Ising three-leg ladder, with J₁, J₂, J₃ and h

Each cell of an infinite three-leg ladder has spins a, b and c, each ±1. A prime marks a spin of the previous cell. The energy is the sum over cells of w = J₁(ab + bc) + J₂(aa′ + cc′) + J₃bb′ − h(a + b + c). Bound the least energy per cell, E₀, over all sequences, for (J₁, J₂, J₃, h) = (3, 1, −1, 6), (2, 1, 2, 6) and (−1, 3, 2, 4).

A sequence is a walk v → v′ on 8 states, the last cell, and w(x) is the cost of appending x. For any function u, u(v′) − u(v) telescopes, so E₀ ≥ min [w + u(v′) − u(v)] over all steps. Any cycle's mean cost is an upper bound, and the best u reaches the minimum mean cycle.

For (3, 1, −1, 6), no step is cheaper than appending +++ to −+−, so E₀ ≥ 6 − 2 − 1 − 18 = −15. Let fₖ(v) = min [w + fₖ₋₁(v′)], with f₀ = 0, be the least cost of k steps from v.

v | w(+++) | w(++−) | w(+−+) | w(+−−) | w(−++) | w(−+−) | w(−−+) | w(−−−) | f₁ | f₂ | f₃ | f₄
+++ | −11 | −7 | −9 | 7 | −7 | −3 | 7 | 23 | −11 | −22 | −33 | −44
++− | −13 | −5 | −11 | 9 | −9 | −1 | 5 | 25 | −13 | −24 | −35 | −46
+−+ | −9 | −5 | −11 | 5 | −5 | −1 | 5 | 21 | −11 | −22 | −33 | −44
+−− | −11 | −3 | −13 | 7 | −7 | 1 | 3 | 23 | −13 | −24 | −35 | −46
−++ | −13 | −9 | −11 | 5 | −5 | −1 | 9 | 25 | −13 | −24 | −35 | −46
−+− | −15 | −7 | −13 | 7 | −7 | 1 | 7 | 27 | −15 | −26 | −37 | −48
−−+ | −11 | −7 | −13 | 3 | −3 | 1 | 7 | 23 | −13 | −24 | −35 | −46
−−− | −13 | −5 | −15 | 5 | −5 | 3 | 5 | 25 | −15 | −26 | −37 | −48

Cutting the walk into free pieces of k steps gives E₀ ≥ min fₖ/k = −15, −13, −37/3, −12. Karp's algorithm finds the cycle (+++), which gives E₀ ≤ −11, leaving gaps of 11%, 5.6%, 3.7%, 2.8%. Gaps are relative to the full range of the energy per cell, from the minimum to the maximum mean cycle, 36. Take u = min [fₖ + 11k] over k = 0 to 4. Then no excess Δ = w + u(v′) − u(v) + 11 is negative:

v | u | Δ(+++) | Δ(++−) | Δ(+−+) | Δ(+−−) | Δ(−++) | Δ(−+−) | Δ(−−+) | Δ(−−−)
+++ | 0 | 0 | 2 | 2 | 16 | 2 | 4 | 16 | 30
++− | −2 | 0 | 6 | 2 | 20 | 2 | 8 | 16 | 34
+−+ | 0 | 2 | 4 | 0 | 14 | 4 | 6 | 14 | 28
+−− | −2 | 2 | 8 | 0 | 18 | 4 | 10 | 14 | 32
−++ | −2 | 0 | 2 | 2 | 16 | 6 | 8 | 20 | 34
−+− | −4 | 0 | 6 | 2 | 20 | 6 | 12 | 20 | 38
−−+ | −2 | 2 | 4 | 0 | 14 | 8 | 10 | 18 | 32
−−− | −4 | 2 | 8 | 0 | 18 | 8 | 14 | 18 | 36

Δ vanishes along +++ → +++, which repeats (+++), so E₀ = 2J₁ + 2J₂ + J₃ − 3h = −11. The only other such cycle, (+−+), shares no state with it, so there is no residual entropy. Now vary h ≥ 0 alone. As E₀ is concave, certificates at the crossings and limits (not shown) prove the whole table.

a ground state | E₀ | range
(+−+ −+−) | −7 | 0 ≤ h ≤ 2
(+−+) | −5 − h | 2 ≤ h ≤ 6
(+++) | 7 − 3h | h ≥ 6

For (2, 1, 2, 6), no step is cheaper than appending +++ to −−−, so E₀ ≥ 4 − 2 − 2 − 18 = −18.

v | w(+++) | w(++−) | w(+−+) | w(+−−) | w(−++) | w(−+−) | w(−−+) | w(−−−) | f₁ | f₂ | f₃ | f₄
+++ | −10 | −4 | −10 | 4 | −4 | 2 | 4 | 18 | −10 | −24 | −34 | −48
++− | −12 | −2 | −12 | 6 | −6 | 4 | 2 | 20 | −12 | −26 | −36 | −50
+−+ | −14 | −8 | −6 | 8 | −8 | −2 | 8 | 22 | −14 | −24 | −38 | −48
+−− | −16 | −6 | −8 | 10 | −10 | 0 | 6 | 24 | −16 | −26 | −40 | −50
−++ | −12 | −6 | −12 | 2 | −2 | 4 | 6 | 20 | −12 | −26 | −36 | −50
−+− | −14 | −4 | −14 | 4 | −4 | 6 | 4 | 22 | −14 | −28 | −38 | −52
−−+ | −16 | −10 | −8 | 6 | −6 | 0 | 10 | 24 | −16 | −26 | −40 | −50
−−− | −18 | −8 | −10 | 8 | −8 | 2 | 8 | 26 | −18 | −28 | −42 | −52

So E₀ ≥ min fₖ/k = −18, −14, −14, −13. Karp's algorithm finds the cycle (+++ +−+), which gives E₀ ≤ −12, leaving gaps of 16%, 5.3%, 5.3%, 2.6%. Gaps are relative to the full range, 38. Take u = min [fₖ + 12k] over k = 0 to 4. Then no excess Δ = w + u(v′) − u(v) + 12 is negative:

v | u | Δ(+++) | Δ(++−) | Δ(+−+) | Δ(+−−) | Δ(−++) | Δ(−+−) | Δ(−−+) | Δ(−−−)
+++ | 0 | 2 | 6 | 0 | 12 | 6 | 10 | 12 | 24
++− | −2 | 2 | 10 | 0 | 16 | 6 | 14 | 12 | 28
+−+ | −2 | 0 | 4 | 6 | 18 | 4 | 8 | 18 | 30
+−− | −4 | 0 | 8 | 6 | 22 | 4 | 12 | 18 | 34
−++ | −2 | 2 | 6 | 0 | 12 | 10 | 14 | 16 | 28
−+− | −4 | 2 | 10 | 0 | 16 | 10 | 18 | 16 | 32
−−+ | −4 | 0 | 4 | 6 | 18 | 8 | 12 | 22 | 34
−−− | −6 | 0 | 8 | 6 | 22 | 8 | 16 | 22 | 38

Δ vanishes along +−+ → +++ → +−+, which repeats (+++ +−+), so E₀ = 2J₂ − J₃ − 2h = −12. No other cycle ties. A cheapest fault, …(+++ +−+) +++ +++ +−+ (+++ +−+)…, pays 2 on +++ → +++. Now vary h ≥ 0 alone.

a ground state | E₀ | range
(+−+ −+−) | −8 | 0 ≤ h ≤ 4
(+++ +−+) | −2h | 4 ≤ h ≤ 8
(+++) | 8 − 3h | h ≥ 8

For (−1, 3, 2, 4), no step is cheaper than appending +++ to −−−, so E₀ ≥ −2 − 6 − 2 − 12 = −22.

v | w(+++) | w(++−) | w(+−+) | w(+−−) | w(−++) | w(−+−) | w(−−+) | w(−−−) | f₁ | f₂ | f₃ | f₄
+++ | −6 | −2 | 2 | 2 | −2 | 2 | 2 | 2 | −6 | −20 | −26 | −40
++− | −12 | 4 | −4 | 8 | −8 | 8 | −4 | 8 | −12 | −20 | −32 | −40
+−+ | −10 | −6 | 6 | 6 | −6 | −2 | 6 | 6 | −10 | −20 | −30 | −40
+−− | −16 | 0 | 0 | 12 | −12 | 4 | 0 | 12 | −16 | −24 | −36 | −44
−++ | −12 | −8 | −4 | −4 | 4 | 8 | 8 | 8 | −12 | −20 | −32 | −40
−+− | −18 | −2 | −10 | 2 | −2 | 14 | 2 | 14 | −18 | −24 | −38 | −44
−−+ | −16 | −12 | 0 | 0 | 0 | 4 | 12 | 12 | −16 | −24 | −36 | −44
−−− | −22 | −6 | −6 | 6 | −6 | 10 | 6 | 18 | −22 | −28 | −42 | −48

So E₀ ≥ min fₖ/k = −22, −14, −14, −12. Karp's algorithm finds the cycle (+++ −−−), which gives E₀ ≤ −10, leaving gaps of 43%, 14%, 14%, 7.1%. Gaps are relative to the full range, 28. Take u = min [fₖ + 10k] over k = 0 to 4. Then no excess Δ = w + u(v′) − u(v) + 10 is negative:

v | u | Δ(+++) | Δ(++−) | Δ(+−+) | Δ(+−−) | Δ(−++) | Δ(−+−) | Δ(−−+) | Δ(−−−)
+++ | 0 | 4 | 6 | 12 | 6 | 6 | 4 | 6 | 0
++− | −2 | 0 | 14 | 8 | 14 | 2 | 12 | 2 | 8
+−+ | 0 | 0 | 2 | 16 | 10 | 2 | 0 | 10 | 4
+−− | −6 | 0 | 14 | 16 | 22 | 2 | 12 | 10 | 16
−++ | −2 | 0 | 2 | 8 | 2 | 14 | 12 | 14 | 8
−+− | −8 | 0 | 14 | 8 | 14 | 14 | 24 | 14 | 20
−−+ | −6 | 0 | 2 | 16 | 10 | 14 | 12 | 22 | 16
−−− | −12 | 0 | 14 | 16 | 22 | 14 | 24 | 22 | 28

Δ vanishes along −−− → +++ → −−−, which repeats (+++ −−−), so E₀ = 2J₁ − 2J₂ − J₃ = −10. No other cycle ties. A cheapest fault, …(+++ −−−) +++ +++ −−− (+++ −−−)…, pays 4 on +++ → +++. Now vary h ≥ 0 alone.

a ground state | E₀ | range
(+++ −−−) | −10 | 0 ≤ h ≤ 16/3
(+++) | 6 − 3h | h ≥ 16/3